A sum of squares for eight Majorana fermions with eight couplings

The γᵢ are Hermitian, with γᵢγⱼ + γⱼγᵢ = 2δᵢⱼ, and act on 16 states, of both fermion parities. A string is a Hermitian product such as iγ₁γ₂, and squares to 1. Enclose the lowest eigenvalue E₀ of
  (a) H = iγ₁γ₄ − 2iγ₁γ₇ + 4iγ₆γ₈ + γ₁γ₂γ₃γ₆ − 4γ₁γ₂γ₆γ₇ − 4γ₂γ₃γ₅γ₇ + γ₂γ₄γ₅γ₇ + 4γ₃γ₄γ₅γ₈
  (b) H = iγ₁γ₄ + iγ₁γ₇ − iγ₆γ₈ + γ₁γ₂γ₃γ₆ − γ₁γ₂γ₆γ₇ + γ₂γ₃γ₅γ₇ + γ₂γ₄γ₅γ₇ − γ₃γ₄γ₅γ₈

Bounds are rounded outwards (lower ones down, upper ones up). Unless stated otherwise, percentages come from the rounded numbers as printed.

(a) Giving each term its own lowest eigenvalue, E₀ ≥ −21. The aim is to write the energy as a constant plus squares A†A, whose means cannot be negative. Take
  A₁ = 9γ₃γ₄γ₅γ₆ − 2γ₂γ₃γ₆γ₇ − 8γ₂γ₄γ₆γ₇ + γ₁γ₃γ₅γ₈ − 4iγ₁γ₃γ₄γ₅γ₆γ₇
    A₁² = 166 + 36γ₂γ₄γ₅γ₇ − 144γ₂γ₃γ₅γ₇ + 18γ₁γ₄γ₆γ₈ − 72iγ₁γ₇ + 16γ₁γ₂γ₃γ₄γ₅γ₆γ₇γ₈
  A₂ = 9 + iγ₁γ₄ + 4iγ₆γ₈ + γ₁γ₂γ₃γ₆ − 4γ₁γ₂γ₆γ₇ + 4γ₃γ₄γ₅γ₈
    A₂² = 131 + 18iγ₁γ₄ + 72iγ₆γ₈ + 18γ₁γ₂γ₃γ₆ − 72γ₁γ₂γ₆γ₇ + 72γ₃γ₄γ₅γ₈ − 8γ₁γ₄γ₆γ₈ − 32γ₁γ₂γ₃γ₄γ₅γ₆γ₇γ₈
Let W = A₁² + 2A₂², and compare it with the energy term by term:
operator | coefficient in W | in 36H
iγ₁γ₄ | 2·18 = 36 | 36
iγ₁γ₇ | −72 | −72
iγ₆γ₈ | 2·72 = 144 | 144
γ₁γ₂γ₃γ₆ | 2·18 = 36 | 36
γ₁γ₂γ₆γ₇ | 2·(−72) = −144 | −144
γ₂γ₃γ₅γ₇ | −144 | −144
γ₂γ₄γ₅γ₇ | 36 | 36
γ₃γ₄γ₅γ₈ | 2·72 = 144 | 144
γ₁γ₄γ₆γ₈ | 18 + 2·(−8) = 2 | 0
γ₁γ₂γ₃γ₄γ₅γ₆γ₇γ₈ | 16 + 2·(−32) = −48 | 0
1 | 166 + 2·131 = 428 | 0
So 36H = W − 428 − 2γ₁γ₄γ₆γ₈ + 48γ₁γ₂γ₃γ₄γ₅γ₆γ₇γ₈. As ⟨W⟩ ≥ 0 and no string's mean exceeds 1 in size, E₀ ≥ (−428 − 2 − 48)/36 = −239/18 ≥ −13.2778.

For an upper bound, start from the uniform mixture with γ₂γ₃γ₅γ₇ = γ₁γ₂γ₆γ₇ = 1, γ₃γ₄γ₅γ₈ = −1. With c = cos θ and s = sin θ, U = exp(iθG/2) has U†PU = cP + i·sPG if P anticommutes with G. Apply U in turn for
  G = γ₂γ₄γ₆γ₇, c₁ = 12/13, s₁ = 5/13
  G = γ₁γ₂γ₃γ₅, c₂ = 15/17, s₂ = −8/17
  G = iγ₃γ₄, c₃ = 24/25, s₃ = −7/25
Only products of the fixed strings have nonzero means in the starting state, so ⟨iγ₁γ₄⟩ = s₁c₂c₃ = 72/221, ⟨iγ₁γ₇⟩ = −s₂ = 8/17, ⟨iγ₆γ₈⟩ = −s₁ = −5/13, ⟨γ₁γ₂γ₃γ₆⟩ = 0, ⟨γ₁γ₂γ₆γ₇⟩ = c₁ = 12/13, ⟨γ₂γ₃γ₅γ₇⟩ = c₂c₃ = 72/85, ⟨γ₂γ₄γ₅γ₇⟩ = c₂s₃ = −21/85, ⟨γ₃γ₄γ₅γ₈⟩ = −c₁ = −12/13. This gives ⟨H⟩ = 72/221 − 2·(8/17) + 4·(−5/13) − 4·(12/13) − 4·(72/85) − 21/85 + 4·(−12/13) ≤ −13.1737.

Hence −13.2778 ≤ E₀ ≤ −13.1737, a gap of 0.79% of the trial energy's depth below the spectrum's mean (at 0). Numerically (uncertified) E₀ ≈ −13.2376, so the upper bound has 61% of the slack. Of the unrounded lower bound's slack in the ground state, in shares rounded to add up, the squares in turn hold 49%, 30%, and the leftover terms 21%.

(b) Term by term, E₀ ≥ −8. Take
  A₁ = 3 + 12γ₁γ₂γ₃γ₆ + γ₃γ₄ + 4γ₃γ₇ + 6iγ₁γ₂γ₄γ₅ − 2iγ₃γ₄γ₅γ₆ − 2iγ₁γ₂γ₃γ₈ + 6γ₁γ₂γ₄γ₅γ₆γ₈
    A₁†A₁ = 250 + 96γ₁γ₂γ₃γ₆ + 24γ₁γ₂γ₄γ₆ − 96γ₁γ₂γ₆γ₇ − 120iγ₆γ₈ − 120γ₃γ₄γ₅γ₈ − 4iγ₅γ₆ − 48iγ₁γ₂γ₃γ₄γ₅γ₇ + 48γ₁γ₂γ₃γ₄γ₅γ₆γ₇γ₈
  A₂ = 5 + 2iγ₁γ₄ + 2iγ₁γ₇ + 2γ₂γ₃γ₅γ₇ + 2γ₂γ₄γ₅γ₇ + iγ₂γ₃γ₆γ₇ − iγ₂γ₄γ₆γ₇
    A₂†A₂ = 43 + 20iγ₁γ₄ + 20iγ₁γ₇ + 20γ₂γ₃γ₅γ₇ + 20γ₂γ₄γ₅γ₇ + 8iγ₁γ₂γ₃γ₄γ₅γ₇ − 4γ₁γ₂γ₆γ₇ + 4γ₁γ₂γ₃γ₆ − 4γ₁γ₂γ₄γ₆
Let W = A₁†A₁ + 6A₂†A₂:
operator | in W | in 120H
iγ₁γ₄ | 6·20 = 120 | 120
iγ₁γ₇ | 6·20 = 120 | 120
iγ₆γ₈ | −120 | −120
γ₁γ₂γ₃γ₆ | 96 + 6·4 = 120 | 120
γ₁γ₂γ₆γ₇ | −96 + 6·(−4) = −120 | −120
γ₂γ₃γ₅γ₇ | 6·20 = 120 | 120
γ₂γ₄γ₅γ₇ | 6·20 = 120 | 120
γ₃γ₄γ₅γ₈ | −120 | −120
γ₁γ₂γ₄γ₆ | 24 + 6·(−4) = 0 | 0
iγ₅γ₆ | −4 | 0
iγ₁γ₂γ₃γ₄γ₅γ₇ | −48 + 6·8 = 0 | 0
γ₁γ₂γ₃γ₄γ₅γ₆γ₇γ₈ | 48 | 0
1 | 250 + 6·43 = 508 | 0
So 120H = W − 508 + 4iγ₅γ₆ − 48γ₁γ₂γ₃γ₄γ₅γ₆γ₇γ₈. Thus E₀ ≥ (−508 − 4 − 48)/120 = −14/3 ≥ −4.6667.

For an upper bound, start from the uniform mixture with iγ₁γ₄ = γ₂γ₃γ₅γ₇ = −1, iγ₆γ₈ = 1. Apply U in turn for
  G = γ₁γ₂γ₇γ₈, c₁ = 21/29, s₁ = −20/29
  G = iγ₃γ₄, c₂ = 15/17, s₂ = 8/17
  G = γ₁γ₂γ₃γ₅, c₃ = 15/17, s₃ = −8/17
  G = γ₂γ₃γ₄γ₆, c₄ = 12/13, s₄ = 5/13
Then ⟨iγ₁γ₄⟩ = −c₁c₂c₃c₄ = −56700/108953, ⟨iγ₁γ₇⟩ = c₂s₃ = −120/289, ⟨iγ₆γ₈⟩ = c₁c₄ = 252/377, ⟨γ₁γ₂γ₃γ₆⟩ = −c₁c₂c₃s₄ = −23625/108953, ⟨γ₁γ₂γ₆γ₇⟩ = ⟨γ₃γ₄γ₅γ₈⟩ = −s₁ = 20/29, ⟨γ₂γ₃γ₅γ₇⟩ = −c₂c₃ = −225/289, ⟨γ₂γ₄γ₅γ₇⟩ = −s₂ = −8/17. This gives ⟨H⟩ = −56700/108953 − 120/289 − 252/377 − 23625/108953 − 20/29 − 225/289 − 8/17 − 20/29 ≤ −4.4493.

Hence −4.6667 ≤ E₀ ≤ −4.4493, a gap of 4.9% of the trial energy's depth below the spectrum's mean (at 0). Numerically E₀ ≈ −4.5165, so the lower bound has 69% of the slack. The squares hold 47%, 32%, and the leftover terms 21%.